A particle in a wavy disc with the harmonics 1 and 6

A hard wall follows (1.5ρ cos t, ρ sin t), with ρ = 1 + 0.3 cos t − 0.05 cos 6t. Bound the lowest eigenvalue λ of the continuum −∇² inside.

Bounds, including those on the sums u and v, are rounded outwards (lower ones down, upper ones up). Percentages come from the printed bounds.

The area is 1.569375π, so Faber–Krahn gives λ ≥ 3.685. In polar coordinates, these two sums solve −∇²ψ = k²ψ exactly, for k = 1.95 and 2.03:

u = J₀(1.95r) + 0.58 J₁(1.95r) cos θ + 0.71 J₂(1.95r) cos 2θ − 0.02 J₃(1.95r) cos 3θ + 1.7 J₄(1.95r) cos 4θ − 2.5 J₅(1.95r) cos 5θ − 2.9 J₆(1.95r) cos 6θ
v = J₀(2.03r) + 0.78 J₁(2.03r) cos θ + 0.56 J₂(2.03r) cos 2θ + 0.32 J₃(2.03r) cos 3θ + 1.2 J₄(2.03r) cos 4θ − 2 J₅(2.03r) cos 5θ − 1.6 J₆(2.03r) cos 6θ

Along the part of the wall that symmetry doesn't repeat, with each term rounded to three decimals and left out if that gives zero:

t | r, θ | u on the wall | v on the wall
0° | 1.875, 0.0° | −0.396 + 0.042 + 0.309 − 0.008 + 0.388 − 0.238 − 0.092 = 0.005 | −0.403 + 0.008 + 0.228 + 0.134 + 0.302 − 0.221 − 0.062 = −0.014
15° | 1.898, 10.1° | −0.399 + 0.030 + 0.285 − 0.007 + 0.304 − 0.158 − 0.048 = 0.007 | −0.403 − 0.007 + 0.209 + 0.116 + 0.236 − 0.147 − 0.032 = −0.028
30° | 1.823, 21.1° | −0.387 + 0.062 + 0.238 − 0.004 + 0.037 + 0.056 + 0.047 = 0.049 | −0.399 + 0.039 + 0.178 + 0.059 + 0.029 + 0.052 + 0.032 = −0.010
45° | 1.545, 33.7° | −0.264 + 0.161 + 0.133 + 0.001 − 0.160 + 0.107 + 0.031 = 0.009 | −0.303 + 0.186 + 0.105 − 0.020 − 0.127 + 0.102 + 0.021 = −0.036
60° | 1.260, 49.1° | −0.027 + 0.193 − 0.045 + 0.004 − 0.114 + 0.019 − 0.005 = 0.025 | −0.077 + 0.246 − 0.036 − 0.061 − 0.092 + 0.018 − 0.003 = −0.005
75° | 1.122, 68.1° | 0.117 + 0.121 − 0.201 + 0.003 + 0.003 − 0.025 − 0.004 = 0.014 | 0.068 + 0.158 − 0.166 − 0.051 + 0.003 − 0.024 − 0.003 = −0.015
90° | 1.050, 90.0° | 0.197 − 0.258 + 0.063 + 0.004 = 0.006 | 0.149 − 0.213 + 0.051 + 0.003 = −0.010
105° | 0.960, 111.9° | 0.298 − 0.126 − 0.166 − 0.002 + 0.002 + 0.012 − 0.002 = 0.016 | 0.253 − 0.169 − 0.138 + 0.035 + 0.002 + 0.012 − 0.001 = −0.006
120° | 0.917, 130.9° | 0.347 − 0.221 − 0.031 − 0.002 − 0.037 − 0.004 − 0.001 = 0.051 | 0.305 − 0.297 − 0.026 + 0.029 − 0.030 − 0.004 − 0.001 = −0.024
135° | 1.004, 146.3° | 0.248 − 0.279 + 0.094 − 0.038 − 0.016 + 0.003 = 0.012 | 0.202 − 0.372 + 0.078 + 0.008 − 0.031 − 0.015 + 0.002 = −0.128
150° | 1.100, 158.9° | 0.141 − 0.305 + 0.202 + 0.001 + 0.007 − 0.006 + 0.003 = 0.043 | 0.092 − 0.401 + 0.167 − 0.024 + 0.006 − 0.006 + 0.002 = −0.164
165° | 1.045, 169.9° | 0.202 − 0.328 + 0.241 + 0.002 + 0.047 + 0.012 − 0.002 = 0.174 | 0.154 − 0.435 + 0.199 − 0.041 + 0.038 + 0.012 − 0.001 = −0.074
180° | 0.975, 180.0° | 0.281 − 0.337 + 0.234 + 0.002 + 0.048 + 0.014 − 0.003 = 0.239 | 0.236 − 0.451 + 0.195 − 0.040 + 0.039 + 0.013 − 0.002 = −0.010

A fine grid with a bound on the second derivative proves u ≥ 0.0024 and v ≤ −0.0015 on the whole wall. As v(0) = 1, a nodal domain of v lies inside, so λ ≤ 2.03² = 4.1209. If u were negative somewhere inside, that nodal domain would have the level 1.95², and so by Faber–Krahn an area of at least 1.520π. For r ≤ 0.25, |Jₘ(x)| ≤ (x/2)ᵐ/m! gives u ≥ J₀(0.4875) − 0.163 > 0. The remaining area 1.506875π is too small. So u is positive, and by Barta λ ≥ 1.95² = 3.8025. Linear programs for the coefficients, which must leave a margin for the gaps in the grid, give:

highest order | lower | upper | gap/upper | time
0 | 1.60 | none found | – | 0.2 s
1 | 2.42 | 5.33 | 55% | 0.3 s
2 | 3.44 | 4.66 | 26% | 0.5 s
4 | 3.61 | 4.32 | 16% | 0.6 s
7 | 3.88 | 4.06 | 4.4% | 0.8 s
11 | 3.943 | 4.007 | 1.6% | 0.9 s
17 | 3.950 | 3.998 | 1.2% | 1.7 s

The best lower bound, 3.950, beats Faber–Krahn by 7.2%.